Ground state of 5 particles with the logarithmic repulsion −ln r on a sphere under gravity

5 identical classical particles lie on the sphere ρ² + z² = 1, each with the energy U = 5(1 + z) (ρ is the distance from the z axis). Each of the 10 pairs adds v = −ln r, with r the straight-line distance. Enclose the lowest energy E₀ over all configurations.

Bounds are rounded outwards (lower ones down, upper ones up). Gaps come from the printed bounds.

The tangent in r² at r = 1.58 gives v ≥ 0.042575 − 0.20029r² (rounded outwards). All points lie in a ball of squared radius 1, so Σ_pairs r² ≤ 25, while U ≥ 0, and E₀ ≥ −4.6.

The best of 600 numerical descents (point group D5h), with its particles grouped by place on the meridian, and with distances and energies from the unrounded positions:
particles | ρ | z | azimuths φ (°) | nearest r | ΣU | Σv within
5 | 0.573 | −0.82 | 0 72 144 216 288 | 0.673 | 4.504902 | 1.551309
The total, verified and rounded up, gives E₀ ≤ 6.05622.

Let K(x, x′) = Σ_m K_m(s, s′) cos m(φ − φ′), s being the place on the meridian. If each K_m is a positive semidefinite form in a few functions of s, then Σ_ij K, with i = j included, is a sum of squares. Subtracting it and sharing the one-body terms among the pairs gives E₀ ≥ 10 min [v − 2K(x, x′) + W(x) + W(x′)] with W = [U − K(x, x)]/4. With functions adapted to the trial configuration above, a semidefinite program picks K at sampled positions, and the minimum is then bounded rigorously on small cells that cover all positions. Its dual, the relaxed optimum, is a pair distribution that no configuration need have. The table gives its (uncertified) particle count and mean z. Gaps are relative to 5a|v′(a)| = 5.00, with a = 0.673 the median nearest distance.
functions for m = 0, 1, … | relaxed optimum | lower bound | gap | seconds
3 1 | 5 at −0.82 | 5.497 | 11% | 6.7
4 2 | 5 at −0.82 | 5.497 | 11% | 5.9
5 3 2 1 | 5 at −0.82 | 6.0309 | 0.51% | 5.4
7 5 4 3 1 | 5 at −0.82 | 6.05522 | 0.020% | 10

A harmonic costs nothing on a thin ring where its own sum vanishes. On the trial's largest row, the unrounded angles give Σ_ij cos m(φ − φ′) = 0 for m = 1 to 4. Most of the best kernel's gap of 0.00100 is lost in passing from sampled positions to whole cells.

In all, 6.05522 ≤ E₀ ≤ 6.05622, a gap of 0.020% against the tangent's 213%.